A one-dimensional cluster A₂B₂C with contact forces

The real line holds two bosons A of mass 1, two bosons B of mass 2 and a fixed centre C. H = Σpᵢ²/2mᵢ + Σgᵢⱼδ(xᵢ − xⱼ) over ten pairs (ħ = 1), where g(AA) = 0, g(AB) = −2, g(AC) = −2, g(BB) = −3 and g(BC) = −1. Is A₂B₂C stable, and where is the bottom E of its spectrum?

Decimal bounds, including those on the margin of stability, are rounded outwards (lower ones down, upper ones up). Percentages come from the printed bounds.

A pair of reduced mass μ has the cusp exp(−κ|x|), with κ = −μg: κ(AA) = 0 × 1/2 = 0, κ(AB) = 2 × 2/3 = 4/3, κ(AC) = 2 × 1 = 2, κ(BB) = 3 × 1 = 3 and κ(BC) = 1 × 2 = 2. So AB is bound at −½ × 4/3 × 2 = −4/3, AC is bound at −½ × 2 × 2 = −2, B₂ is bound at −½ × 3 × 3 = −9/2 and BC is bound at −½ × 2 × 1 = −1.

Share each particle's kinetic energy equally among its attractive pairs (three for A, four for B), which then have reduced masses μ(AB) = 24/11, μ(AC) = 3, μ(BB) = 4 and μ(BC) = 8. That gives E ≥ −Σμg²/2 = −610/11 ≥ −55.4546.

Barta: E is at least the least Hψ/ψ of any positive ψ. The product ψ of the ten cusps cancels every δ, and decays in each gap at the rate a = Σκ of the pairs spanning it. With vᵢ = −∂ᵢ ln ψ/mᵢ, the 16 orderings up to reflection have
ordering | a | v | Hψ/ψ = −Σ½mv² | probability, rounded to sum to 1
AABBC | 14/3, 28/3, 35/3, 8 | −14/3, −14/3, −7/6, 11/6, 0 | −53/2 | 0.0588
AABCB | 14/3, 28/3, 35/3, 23/3 | −14/3, −14/3, −7/6, 0, 23/6 | −227/6 | 0.0614
AACBB | 14/3, 28/3, 28/3, 23/3 | −14/3, −14/3, 0, 5/6, 23/6 | −223/6 | 0.0767
ABABC | 14/3, 29/3, 35/3, 8 | −14/3, −5/2, −2, 11/6, 0 | −45/2 | 0.0568
ABACB | 14/3, 29/3, 35/3, 23/3 | −14/3, −5/2, −2, 0, 23/6 | −203/6 | 0.0592
ABBAC | 14/3, 29/3, 26/3, 8 | −14/3, −5/2, 1/2, 2/3, 0 | −317/18 | 0.0764
ABBCA | 14/3, 29/3, 26/3, 14/3 | −14/3, −5/2, 1/2, 0, 14/3 | −509/18 | 0.1310
ABCAB | 14/3, 29/3, 29/3, 23/3 | −14/3, −5/2, 0, 2, 23/6 | −203/6 | 0.0715
ABCBA | 14/3, 29/3, 29/3, 14/3 | −14/3, −5/2, 0, 5/2, 14/3 | −617/18 | 0.0587
ACABB | 14/3, 26/3, 28/3, 23/3 | −14/3, 0, −2/3, 5/6, 23/6 | −53/2 | 0.0826
ACBAB | 14/3, 26/3, 29/3, 23/3 | −14/3, 0, −1/2, 2, 23/6 | −167/6 | 0.0797
BAABC | 23/3, 29/3, 35/3, 8 | −23/6, −2, −2, 11/6, 0 | −397/18 | 0.0346
BAACB | 23/3, 29/3, 35/3, 23/3 | −23/6, −2, −2, 0, 23/6 | −601/18 | 0.0361
BABAC | 23/3, 29/3, 26/3, 8 | −23/6, −2, 1/2, 2/3, 0 | −103/6 | 0.0465
BACAB | 23/3, 29/3, 29/3, 23/3 | −23/6, −2, 0, 2, 23/6 | −601/18 | 0.0218
BBAAC | 23/3, 28/3, 26/3, 8 | −23/6, −5/6, 2/3, 2/3, 0 | −95/6 | 0.0482
The least value, in AABCB, proves E ≥ −227/6 ≥ −37.8334. The probabilities go as 1/Πa, halved for ABCBA and BACAB with no separate mirror image, and averaging with their unrounded values gives E ≤ −28.1585.

The v need not be a gradient. Squaring ∂ᵢ + mᵢvᵢ proves E ≥ −max Σ½mv² whenever the separation speeds of two neighbours, before and after their exchange, add up to at least −2g: 0 for AA, 4 for AB, 4 for AC, 6 for BB and 2 for BC. The centre C keeps v = 0. The optimum rounds to this, with v reversed and negated in mirror images.
ordering | v | Σ½mv²
AABBC | −4.95, −4.95, −2.04, 0.96, 0 | 29.5857
AABCB | −4.38, −4.38, −1.25, 0, 2.96 | 29.5085
AACBB | −3.87, −3.87, 0, 0.75, 3.75 | 29.6019
ABABC | −5.29, −3.45, −2.36, 0.96, 0 | 29.60095
ABACB | −4.76, −2.77, −1.9, 0, 2.96 | 29.5683
ABBAC | −5.58, −3.67, −0.67, 0.01, 0 | 29.48605
ABBCA | −5.12, −2.9, 0.1, 0, 4.01 | 29.56725
ABCAB | −4.39, −2.08, 0, 2.1, 3.65 | 29.48995
ABCBA | −4.55, −2.1, 0, 2.1, 4.55 | 29.5225
ACABB | −3.78, 0, 0.13, 1.49, 4.49 | 29.53285
ACBAB | −3.85, 0, −0.08, 2.56, 4.34 | 29.53005
BAABC | −4.71, −2.55, −2.55, 0.89, 0 | 29.4787
BAACB | −4.1, −2.09, −2.09, 0, 2.89 | 29.5302
BABAC | −4.99, −2.9, −0.71, −0.15, 0 | 29.62045
BACAB | −3.6, −1.91, 0, 1.91, 3.6 | 29.5681
BBAAC | −5.03, −2.03, −0.22, −0.22, 0 | 29.4702
In ABBCA, for instance, AB has 2.22 + 1.78 = 4 with BABCA, BB has 2 × 3 = 6, BC has −0.1 + 2.1 = 2 with ABCBA and CA has 4.01 − 0.01 = 4 with ABBAC. Hence E ≥ −29.62045.

For an upper bound, let the rate in a gap depend freely on the two groups that it separates: a = 4.5 for A–AB₂C, 7.7 for B–A₂BC, 10.4 for C–A₂B₂, 8.8 for A₂–B₂C, 9.9 for AB–ABC, 10.3 for AC–AB₂, 10.1 for B₂–A₂C and 12.1 for BC–A₂B.
ordering | probability, rounded to sum to 1 | v | Σ½mv² | contacts Σga
AABBC | 0.0559 | −4.5, −4.3, −1.65, 0.85, 0 | 22.82 | −17.6 − 36.3 − 10.4 = −64.3
AABCB | 0.0755 | −4.5, −4.3, −1.65, 0, 3.85 | 36.92 | −17.6 − 12.1 − 7.7 = −37.4
AACBB | 0.0905 | −4.5, −4.3, 0, 1.2, 3.85 | 35.63 | −17.6 − 10.1 − 23.1 = −50.8
ABABC | 0.0497 | −4.5, −2.7, −2.2, 0.85, 0 | 20.56 | −9 − 19.8 − 24.2 − 10.4 = −63.4
ABACB | 0.0671 | −4.5, −2.7, −2.2, 0, 3.85 | 34.66 | −9 − 19.8 − 24.2 − 7.7 = −60.7
ABBAC | 0.0584 | −4.5, −2.7, −0.2, −0.1, 0 | 17.46 | −9 − 29.7 − 20.6 − 20.8 = −80.1
ABBCA | 0.1349 | −4.5, −2.7, −0.2, 0, 4.5 | 27.58 | −9 − 29.7 − 10.3 − 9 = −58
ABCAB | 0.0820 | −4.5, −2.7, 0, 2.2, 3.85 | 34.66 | −9 − 9.9 − 19.8 − 15.4 = −54.1
ABCBA | 0.0702 | −4.5, −2.7, 0, 2.7, 4.5 | 34.83 | −9 − 9.9 − 9.9 − 9 = −37.8
ACABB | 0.0773 | −4.5, 0, 0.2, 1.2, 3.85 | 26.41 | −9 − 20.6 − 20.2 − 23.1 = −72.9
ACBAB | 0.0788 | −4.5, 0, 0.2, 2.2, 3.85 | 27.41 | −9 − 10.3 − 19.8 − 15.4 = −54.5
BAABC | 0.0290 | −3.85, −2.2, −2.2, 0.85, 0 | 20.39 | −15.4 − 24.2 − 10.4 = −50
BAACB | 0.0392 | −3.85, −2.2, −2.2, 0, 3.85 | 34.49 | −15.4 − 24.2 − 7.7 = −47.3
BABAC | 0.0341 | −3.85, −2.2, −0.2, −0.1, 0 | 17.29 | −15.4 − 19.8 − 20.6 − 20.8 = −76.6
BACAB | 0.0240 | −3.85, −2.2, 0, 2.2, 3.85 | 34.49 | −15.4 − 19.8 − 19.8 − 15.4 = −70.4
BBAAC | 0.0334 | −3.85, −1.2, −0.2, −0.1, 0 | 16.29 | −23.1 − 20.2 − 20.8 = −64.1
The unrounded entries give E ≤ −28.7410, and sums of 3, 8 and 24 such functions, with identical particles told apart and then symmetrized, give −28.8372, −29.0557 and −29.1552 (3.8 s).

Against E ≤ −29.1552, relative gaps are 90% for shared kinetic energy, 30% for Barta and 1.3% for the unrounded v, whose bound is −29.5441 (50 ms). Uncertified, the optimum's multipliers (and the trial state) give probability 0.132 (0.133) to ABBCA, 0.114 (0.101) to AACBB and 0.100 (0.092) to ABCAB, the trial state's three likeliest orderings, while ⟨δ⟩ is 2.04 (2.02) for AA, 2.91 (2.86) for AB, 3.49 (3.41) for AC, 4.24 (4.21) for BB and 4.56 (4.51) for BC.

The same bound on the fragments gives thresholds of at least −18.8115 for A + AB₂C, at least −13.7952 for C + A₂B₂, at least −11.4933 for B + A₂BC, at least −11.0503 for AC + AB₂, at least −8.5817 for A₂ + B₂C, −17/2 for B₂ + A₂C, at least −7.4235 for AB + ABC and at least −3.7452 for BC + A₂B. So A₂B₂C is stable, by at least 10.3437, or about 35% of |E|.